Building a superpotential for a potential that changes its power, one function at a time

In the continuum in three dimensions, H = −∇² + V(r) (ħ = 1, mass ½), with V(r) = 0.5(1 + r²)^(1/4). Bound the lowest level E with ℓ = 0 and with ℓ = 1 by factorizing H. Errors are relative to the kinetic energy.

Bounds are rounded outwards (lower ones down, upper ones up). Errors come from the printed numbers, unless stated otherwise.

For ℓ = 0 and any φ(r), let A = d/dr − 1/r + φ. On reduced radial functions H = A†A + L, where L = V + φ′ + 2φ/r − φ², so E ≥ inf L (Barta), as A†A ≥ 0. If the solution of Au = 0 has a finite norm and energy, it gives the upper bound ⟨L⟩. Maximizing inf L is a convex problem. Of 27 candidate terms, each step adds the one that does best and can be rounded and proved in interval arithmetic, with near ties going to the shorter formula. A few of the others, picked by rank, are compared with it, using unrounded and uncertified optima. The tables give each step's bounds, L at a few radii, and the time to round and prove the lower bound. Errors are measured from the middle of the node count's interval.

1. Alone, r e^(−0.1r) leaves an error of 7.9%. Using r/(25 + r²) instead would make it 2.0 times as large, and using r/√(25 + r²) instead would make it 3.3 times as large. With φ = 0.1964r e^(−0.1r), L = 0.5(1 + r²)^(1/4) + 0.5892e^(−0.1r) − 0.01964r e^(−0.1r) − 0.03857296r²e^(−0.2r) ≥ 1.071, tightest at r ≈ 0.51 and 5.4.
2. Adding r e^(−0.25r²) removes 89% of the error. That gain would be 93% as large with r/√(25 + r²), 81% with 1/(10 + r) and 59% with 1/r. With φ = 0.1897r e^(−0.1r) + 0.0131r e^(−0.25r²), L = 0.5(1 + r²)^(1/4) + 0.5691e^(−0.1r) − 0.01897r e^(−0.1r) − 0.03598609r²e^(−0.2r) + 0.0393e^(−0.25r²) − 0.00655r²e^(−0.25r²) − 0.00497014r²e^(−0.05r(2 + 5r)) − 0.00017161r²e^(−0.5r²) ≥ 1.0846, tightest at r ≈ 0.91, 2.2 and 4.5.

A validated node count gives 1.08634 < E < 1.08635, with a kinetic energy near 0.194.
step | lower | error | upper | error | L(0.5) | L(1.7) | L(2.9) | L(4.6) | L(8) | time
1 | 1.071 | 7.9% | u ∉ L² | – | 1.071 | 1.092 | 1.092 | 1.074 | 1.115 | 20 ms
2 | 1.0846 | 0.90% | u ∉ L² | – | 1.0871 | 1.0850 | 1.0852 | 1.0847 | 1.1422 | 40 ms

For ℓ = 1, L = V + φ′ + 4φ/r − φ².

1. Alone, r/√(25 + r²) leaves an error of 13%. Using r/(25 + r²) instead would make it 1.7 times as large, and using r e^(−0.2r) instead would make it 1.7 times as large. With φ = 0.805r/√(25 + r²), L = 0.5(1 + r²)^(1/4) + 4.025/√(25 + r²) − 0.648025r²/(25 + r²) − 0.805r²/(25 + r²)^(3/2) ≥ 1.304, tightest at r ≈ 0 and 6.4. Here u = r² exp(−0.805√(25 + r²)).
2. Adding e^(−r) removes 70% of the error. That gain would be 99.8% as large with r e^(−0.25r²). With φ = 0.72r/√(25 + r²) + 0.08e^(−r), L = 0.5(1 + r²)^(1/4) + 3.6/√(25 + r²) − 0.5184r²/(25 + r²) − 0.72r²/(25 + r²)^(3/2) + 0.32e^(−r)/r − 0.08e^(−r) − 0.1152r e^(−r)/√(25 + r²) − 0.0064e^(−2r) ≥ 1.3273, tightest at r ≈ 4.9. Here u = r² exp(0.08e^(−r) − 0.72√(25 + r²)).
3. Adding r/√(400 + r²) removes 54% of the error. That gain would be 97% as large with r e^(−0.05r). With φ = 0.58r/√(25 + r²) + 0.3e^(−r) + 0.473r/√(400 + r²), φ′ = 14.5/(25 + r²)^(3/2) − 0.3e^(−r) + 189.2/(400 + r²)^(3/2) and L ≥ 1.3326, tightest at r ≈ 2.5 and 5.7.

A validated node count gives 1.337108 < E < 1.337109, with a kinetic energy near 0.255.
step | lower | error | upper | error | L(1) | L(3) | L(4.5) | L(6.4) | L(10) | time
1 | 1.304 | 13% | 1.3386 | 0.58% | 1.353 | 1.371 | 1.328 | 1.304 | 1.369 | 20 ms
2 | 1.3273 | 3.8% | 1.3384 | 0.51% | 1.3544 | 1.3350 | 1.3278 | 1.3387 | 1.4408 | 40 ms
3 | 1.3326 | 1.8% | 1.33728 | 0.067% | 1.5467 | 1.3345 | 1.3347 | 1.3336 | 1.3711 | 60 ms

At step 3 the dual optimum (uncertified), the lowest-energy distribution that these terms can't rule out, puts probabilities 0.326 and 0.674 at r ≈ 2.31 and 5.82. Its ⟨r⟩ ≈ 4.68 and ⟨V⟩ ≈ 1.08 compare with the true 4.70 and 1.08.